A lower bound worked in full for 1,2-dioxetane (C₂H₄O₂) with O1–O2 at 1.6 Å, (4e, 4o)

The model geometry is C2v, with these bond lengths in Å: C1–C2 1.52; C1–O2, C2–O1 1.44; O1–O2 1.43; C1–H1, C1–H2, C2–H3, C2–H4 1.09. Angle: H1–C1–C2 117°. Dihedrals: H1–C1–C2–O1 −113°, O2–C1–C2–O1 0°. From there O1–O2 is set to 1.6 Å, with the other exactly given coordinates fixed. H is the Coulomb Hamiltonian of 4 electrons in the 4 natural orbitals of a ¹A₁ CASSCF/6-31G solution, with 14 inner orbitals (5 a₁, 2 a₂, 2 b₁, 5 b₂) kept full.

Orbitals (C2v labels; main atomic weights):
1 (a₁): σ(C1–C2); C 2p 82%, C 2s 15%
2 (a₁): σ(O1–O2); O 2p 98%
3 (b₂): σ*(O1–O2); O 2p 94%
4 (b₂): σ*(C1–C2); C 2p 70%, C 2s 27%

With E_pq = Σ_σ a†_pσ a_qσ, and leaving out the constant energy of the nuclei and inner orbitals, H = Σ h_pq E_pq + ½ Σ (pq|rs)(E_pq E_rs − δ_qr E_ps). The integrals below, rounded to whole millihartrees (mEh), define this finite model, whose lower bounds say nothing about the continuum. Those not related to them by permutation symmetry are zero.
h₁₁ = −1928, h₂₂ = −1714, h₃₃ = −1387, h₄₄ = −1080, h₁₂ = 50, h₃₄ = −51
(11|11) = 640, (22|22) = 576, (33|33) = 675, (44|44) = 672, (11|22) = 301, (11|33) = 301, (11|44) = 634, (22|33) = 613, (22|44) = 299, (33|44) = 298
(12|12) = 7, (13|13) = 4, (14|14) = 163, (23|23) = 242, (24|24) = 4, (34|34) = 4
(11|12) = 36, (11|34) = 21, (12|22) = −23, (12|33) = −25, (12|34) = 4, (12|44) = 36, (13|14) = 14, (13|23) = −22, (13|24) = 2, (14|23) = −30, (14|24) = 18, (22|34) = −25, (23|24) = −20, (33|34) = −31, (34|44) = 24

Enclose its lowest singlet energy E by a trial state and a certificate short enough to check.

Energy bounds are rounded outwards (lower ones down, upper ones up), and floors on eigenvalues and the certificate's constant are rounded down. Gaps come from the printed energies.

The determinant Φ with occupations |2200⟩ has E₀ = 2h₁₁ + 2h₂₂ + (11|11) + (22|22) + 4(11|22) − 2(12|12) = −4878. These orthogonal functions have its spin:
E₃₂²Φ/2, with coupling to Φ (23|23) = 242, lies −2h₂₂ + 2h₃₃ − (22|22) + (33|33) − 4(11|22) + 4(11|33) + 2(12|12) − 2(13|13) = 759 above it
E₄₁²Φ/2, with coupling to Φ (14|14) = 163, lies −2h₁₁ + 2h₄₄ − (11|11) + (44|44) − 4(11|22) + 4(22|44) + 2(12|12) − 2(24|24) = 1726 above it
E₃₁²E₄₂²Φ/4, with coupling to Φ 0
On Φ and these, H − E₀ has the lower triangle [0; 242, 759; 163, 0, 1726; 0, 163, 242, 2475]. The coefficients 1, −0.29, −0.09, 0.03 give E ≤ −4878 − 93.803/1.0931 ≤ −4963.81. Full CI, which is numerically exact, gives E ≤ −4965.884, so the correlation energy E₀ − E is 87.884 mEh.

On 4 electrons, H is a sum over pairs of K = (h + h′)/3 + v, where h and h′ act on the pair's two electrons and v is their repulsion. A singlet has on average 3 singlet and 3 triplet pairs. Each costs at least K's lowest eigenvalue for its spin (the D condition). The normalized pair 11 has 2×(−1928)/3 + 640 = −645.3, and 12 has (−1928 − 1714)/3 + 301 ± 7. Here are K's blocks, as rounded lower triangles, each with a floor on its eigenvalues that was proved by exact elimination.
Singlet 11, 12, 22, 33, 34, 44: [−645.3; 74.5, −906.0; 7.0, −9.0, −566.7; 4.0, −31.1, 242.0, −249.7; 19.8, −28.0, −28.3, −67.9, −520.3; 163.0, 25.5, 4.0, 4.0, 9.9, −48.0] ≥ −930.7
Singlet 13, 14, 23, 24: [−800.0; 18.0, −205.7; −30.3, 6.0, −178.7; −26.0, 70.7, −62.0, −628.3] ≥ −807.9
Triplet 12, 34: [−920.0; 32.0, −528.3] ≥ −922.6
Triplet 13, 14, 23, 24: [−808.0; −10.0, −531.7; 13.7, 2.0, −662.7; 34.0, 34.7, −22.0, −636.3] ≥ −817.6
So E ≥ −3×930.7 − 3×922.6 = −5559.9, a gap of 676% of the correlation energy.

Holes give the Q condition. The full shell has the Fock elements F₁₁ = −1928 + 640 + 2×301 − 7 + 2×301 − 4 + 2×634 − 163 = 1010, F₂₂ = −1714 + 576 + 2×301 − 7 + 2×613 − 242 + 2×299 − 4 = 1035, F₃₃ = −1387 + 675 + 2×301 − 4 + 2×613 − 242 + 2×298 − 4 = 1462, F₄₄ = −1080 + 672 + 2×634 − 163 + 2×299 − 4 + 2×298 − 4 = 1883, F₁₂ = 89 and F₃₄ = −60, and the energy tr(h + F) = −719. Its 4 holes have −F for h and the same repulsion, and form 3 singlet and 3 triplet pairs.
Singlet 11, 12, 22, 33, 34, 44: [−33.3; 9.0, −373.7; 7.0, −74.5, −114.0; 4.0, −31.1, 242.0, −299.7; 19.8, −28.0, −28.3, −15.6, −813.0; 163.0, 25.5, 4.0, 4.0, 62.2, −583.3] ≥ −833.6
Singlet 13, 14, 23, 24: [−519.0; 55.0, −167.3; −76.7, 6.0, 22.7; −26.0, 24.3, −25.0, −669.7] ≥ −678.6
Triplet 12, 34: [−387.7; 32.0, −821.0] ≥ −823.4
Triplet 13, 14, 23, 24: [−527.0; 27.0, −493.3; −32.7, 2.0, −461.3; 34.0, −11.7, 15.0, −677.7] ≥ −688.8
So E ≥ −719 − 3×833.6 − 3×823.4 = −5690.0, a gap of 824%.

Subtracting squares first does better. Let γ_pq = ⟨E_pq⟩ and Γ_pq,rs = Σ_στ ⟨a†_pσ a†_qτ a_sτ a_rσ⟩ = Γ_qp,sr = Γ_rs,pq in a real state, so that ⟨H⟩ = Σ h_pq γ_pq + ½ Σ (pr|qs) Γ_pq,rs. ‖B‖² is ⟨B†B⟩ summed over any spin components, P†_pq = a†_p↑a†_q↓ + a†_q↑a†_p↓ (one term if p = q), T†_pq creates a normalized triplet pair, and σ_pq = a†_p σ a_q with Pauli's matrices.
s₁ = ‖P†₁₁ + 0.1P†₁₂ + 0.1P†₄₄‖² = 1.03 − 1.01γ₁₁ − 0.01γ₂₂ − 0.01γ₄₄ − 0.2γ₁₂ + 0.5Γ₁₁,₁₁ + 0.01Γ₁₂,₁₂ + 0.01Γ₁₂,₂₁ + 0.005Γ₄₄,₄₄ + 0.2Γ₁₁,₁₂ + 0.1Γ₁₁,₄₄ + 0.02Γ₁₂,₄₄
s₂ = ‖T†₁₄ + 0.39T†₁₃ − 0.17T†₂₃‖² = 3.543 − 1.72815γ₁₁ − 0.04335γ₂₂ − 0.2715γ₃₃ − 1.5γ₄₄ + 0.1989γ₁₂ − 1.17γ₃₄ + 0.07605Γ₁₃,₁₃ − 0.07605Γ₁₃,₃₁ + 0.5Γ₁₄,₁₄ − 0.5Γ₁₄,₄₁ + 0.01445Γ₂₃,₂₃ − 0.01445Γ₂₃,₃₂ + 0.39Γ₁₃,₁₄ − 0.0663Γ₁₃,₂₃ + 0.0663Γ₁₃,₃₂ − 0.39Γ₁₃,₄₁ − 0.17Γ₁₄,₂₃ + 0.17Γ₁₄,₃₂
s₃ = ‖E₂₃ + 0.28E₃₂ − 0.24E₁₃ − 0.06E₄₁‖² = 0.0036γ₁₁ + 0.0784γ₂₂ + 1.0576γ₃₃ + 0.0576Γ₁₃,₃₁ + 0.0036Γ₁₄,₄₁ + 1.0784Γ₂₃,₃₂ + 0.0288Γ₁₁,₃₄ − 0.1344Γ₁₂,₃₃ − 0.12Γ₁₂,₄₃ − 0.48Γ₁₃,₃₂ − 0.0336Γ₁₃,₄₂ + 0.56Γ₂₂,₃₃
s₄ = ‖E₂₃ − 0.69E₁₄ + 0.32E₃₂ − 0.11E₄₁‖² = 0.0121γ₁₁ + 0.1024γ₂₂ + γ₃₃ + 0.4761γ₄₄ + 0.4882Γ₁₄,₄₁ + 1.1024Γ₂₃,₃₂ + 0.1518Γ₁₁,₄₄ − 0.6616Γ₁₂,₄₃ − 1.4504Γ₁₃,₄₂ + 0.64Γ₂₂,₃₃
s₅ = ‖T†₂₃ − 0.67T†₁₃ + 0.43T†₁₄‖² = 4.9014 − 0.9507γ₁₁ − 1.5γ₂₂ − 2.17335γ₃₃ − 0.27735γ₄₄ + 2.01γ₁₂ + 0.8643γ₃₄ + 0.22445Γ₁₃,₁₃ − 0.22445Γ₁₃,₃₁ + 0.09245Γ₁₄,₁₄ − 0.09245Γ₁₄,₄₁ + 0.5Γ₂₃,₂₃ − 0.5Γ₂₃,₃₂ − 0.2881Γ₁₃,₁₄ − 0.67Γ₁₃,₂₃ + 0.67Γ₁₃,₃₂ + 0.2881Γ₁₃,₄₁ + 0.43Γ₁₄,₂₃ − 0.43Γ₁₄,₃₂
s₆ = ‖P†₁₁ + 0.37P†₂₂‖² = 1.1369 − γ₁₁ − 0.1369γ₂₂ + 0.5Γ₁₁,₁₁ + 0.06845Γ₂₂,₂₂ + 0.37Γ₁₁,₂₂
s₇ = ‖σ₂₃ − 0.48σ₂₄ − 0.3σ₃₂ − 0.19σ₁₃‖² = 0.27γ₂₂ + 3.1083γ₃₃ + 0.6912γ₄₄ − 2.88γ₃₄ − 0.0722Γ₁₃,₁₃ − 0.0361Γ₁₃,₃₁ − 2.18Γ₂₃,₂₃ − 1.09Γ₂₃,₃₂ − 0.4608Γ₂₄,₂₄ − 0.2304Γ₂₄,₄₂ − 0.342Γ₁₂,₃₃ + 0.76Γ₁₃,₂₃ + 0.38Γ₁₃,₃₂ − 0.3648Γ₁₄,₂₃ − 0.1824Γ₁₄,₃₂ + 1.8Γ₂₂,₃₃ − 0.864Γ₂₂,₃₄ + 1.92Γ₂₃,₂₄ + 0.96Γ₂₃,₄₂
s₈ = ‖E₁₄ + 0.35E₁₃ + 0.11E₄₁ − 0.06E₃₂‖² = 0.0121γ₁₁ + 0.0036γ₂₂ + 0.1225γ₃₃ + γ₄₄ + 0.7γ₃₄ + 0.1225Γ₁₃,₃₁ + 1.0121Γ₁₄,₄₁ + 0.0036Γ₂₃,₃₂ + 0.077Γ₁₁,₃₄ + 0.22Γ₁₁,₄₄ − 0.042Γ₁₂,₃₃ − 0.12Γ₁₂,₄₃ + 0.7Γ₁₃,₄₁ − 0.0132Γ₁₃,₄₂

In ⟨H⟩ − 586.9s₁ − 233.7s₂ − 154s₃ − 42s₄ − 14.8s₅ − 16.9s₆ − 50s₇ − 136s₈, these coefficients change:
constant: −1.03×586.9 − 3.543×233.7 − 4.9014×14.8 − 1.1369×16.9 ≥ −1524.27
γ₁₁: −1928 + 1.01×586.9 + 1.72815×233.7 − 0.0036×154 − 0.0121×42 + 0.9507×14.8 + 16.9 − 0.0121×136 ≈ −903.1
γ₂₂: −1714 + 0.01×586.9 + 0.04335×233.7 − 0.0784×154 − 0.1024×42 + 1.5×14.8 + 0.1369×16.9 − 0.27×50 − 0.0036×136 ≈ −1703.85
γ₃₃: −1387 + 0.2715×233.7 − 1.0576×154 − 42 + 2.17335×14.8 − 3.1083×50 − 0.1225×136 ≈ −1668.33
γ₄₄: −1080 + 0.01×586.9 + 1.5×233.7 − 0.4761×42 + 0.27735×14.8 − 0.6912×50 − 136 ≈ −910.03
γ₁₂: 100 + 0.2×586.9 − 0.1989×233.7 − 2.01×14.8 ≈ 141.15
γ₃₄: −102 + 1.17×233.7 − 0.8643×14.8 + 2.88×50 − 0.7×136 ≈ 207.44
Γ₁₁,₁₁: 320 − 0.5×586.9 − 0.5×16.9 = 18.1
Γ₁₂,₁₂: 301 − 0.01×586.9 ≈ 295.13
Γ₁₂,₂₁: 7 − 0.01×586.9 ≈ 1.13
Γ₁₃,₁₃: 301 − 0.07605×233.7 − 0.22445×14.8 + 0.0722×50 ≈ 283.52
Γ₁₃,₃₁: 4 + 0.07605×233.7 − 0.0576×154 + 0.22445×14.8 + 0.0361×50 − 0.1225×136 ≈ 1.37
Γ₁₄,₁₄: 634 − 0.5×233.7 − 0.09245×14.8 ≈ 515.78
Γ₁₄,₄₁: 163 + 0.5×233.7 − 0.0036×154 − 0.4882×42 + 0.09245×14.8 − 1.0121×136 ≈ 122.51
Γ₂₂,₂₂: 288 − 0.06845×16.9 ≈ 286.84
Γ₂₃,₂₃: 613 − 0.01445×233.7 − 0.5×14.8 + 2.18×50 ≈ 711.22
Γ₂₃,₃₂: 242 + 0.01445×233.7 − 1.0784×154 − 1.1024×42 + 0.5×14.8 + 1.09×50 − 0.0036×136 ≈ 94.41
Γ₂₄,₂₄: 299 + 0.4608×50 = 322.04
Γ₂₄,₄₂: 4 + 0.2304×50 = 15.52
Γ₄₄,₄₄: 336 − 0.005×586.9 ≈ 333.07
Γ₁₁,₁₂: 72 − 0.2×586.9 = −45.38
Γ₁₁,₂₂: 7 − 0.37×16.9 ≈ 0.75
Γ₁₁,₃₄: 28 − 0.0288×154 − 0.077×136 ≈ 13.09
Γ₁₁,₄₄: 163 − 0.1×586.9 − 0.1518×42 − 0.22×136 ≈ 68.01
Γ₁₂,₃₃: −44 + 0.1344×154 + 0.342×50 + 0.042×136 ≈ −0.49
Γ₁₂,₄₃: −60 + 0.12×154 + 0.6616×42 + 0.12×136 ≈ 2.59
Γ₁₂,₄₄: 36 − 0.02×586.9 ≈ 24.26
Γ₁₃,₁₄: 42 − 0.39×233.7 + 0.2881×14.8 ≈ −44.88
Γ₁₃,₂₃: −50 + 0.0663×233.7 + 0.67×14.8 − 0.76×50 ≈ −62.59
Γ₁₃,₃₂: −44 − 0.0663×233.7 + 0.48×154 − 0.67×14.8 − 0.38×50 ≈ −14.49
Γ₁₃,₄₁: 28 + 0.39×233.7 − 0.2881×14.8 − 0.7×136 ≈ 19.68
Γ₁₃,₄₂: −60 + 0.0336×154 + 1.4504×42 + 0.0132×136 ≈ 7.89
Γ₁₄,₂₃: 8 + 0.17×233.7 − 0.43×14.8 + 0.3648×50 ≈ 59.61
Γ₁₄,₃₂: 4 − 0.17×233.7 + 0.43×14.8 + 0.1824×50 ≈ −20.25
Γ₂₂,₃₃: 242 − 0.56×154 − 0.64×42 − 1.8×50 = 38.88
Γ₂₂,₃₄: −40 + 0.864×50 = 3.2
Γ₂₃,₂₄: −50 − 1.92×50 = −146
Γ₂₃,₄₂: −40 − 0.96×50 = −88
Sharing each, unrounded, among its equal moments gives new integrals, and a new K.
Singlet 11, 12, 22, 33, 34, 44: [−565.87; 1.18, −572.72; 0.75, 0.74, −562.21; 4.00, −0.35, 38.88, −437.22; 9.26, 3.29, 2.26, 5.05, −557.45; 68.01, 17.16, 4.00, 4.00, 82.83, 59.44] ≥ −574.04
Singlet 13, 14, 23, 24: [−572.26; 21.97, 33.92; −15.02, 19.68, −318.42; 7.94, 77.52, −82.43, −533.73] ≥ −574.03
Triplet 12, 34: [−574.98; 0.71, −565.45] ≥ −575.04
Triplet 13, 14, 23, 24: [−575.00; 2.29, −211.11; −0.52, 39.93, −507.25; 0.06, 41.52, 5.57, −564.77] ≥ −575.04
So E ≥ −1524.27 − 3×574.04 − 3×575.04 = −4971.51, a gap of 6.4%, and with the short trial state −4971.51 ≤ E ≤ −4963.81.

What each square buys, with the weights optimized afresh each time:
square | E ≥ with those up to it | E ≥ with all but it
s₁ | −5257 | −5213
s₂ | −5117.8 | −5153.6
s₃ | −5024.5 | −5010.3
s₄ | −5011.5 | −4995.2
s₅ | −4996.7 | −4987.6
s₆ | −4984.1 | −4985.0
s₇ | −4981.2 | −4984.0
s₈ | −4971.5 | −4981.2

A semidefinite program over all squares of aa, a†a† and a†a (DQG) certifies −4966.067 (a gap of 0.21%, in 0.06 s). Adding T1 and T2′, the sums of two squares of cubic operators whose three-electron terms cancel, gives −4965.886 (within 0.002 mEh).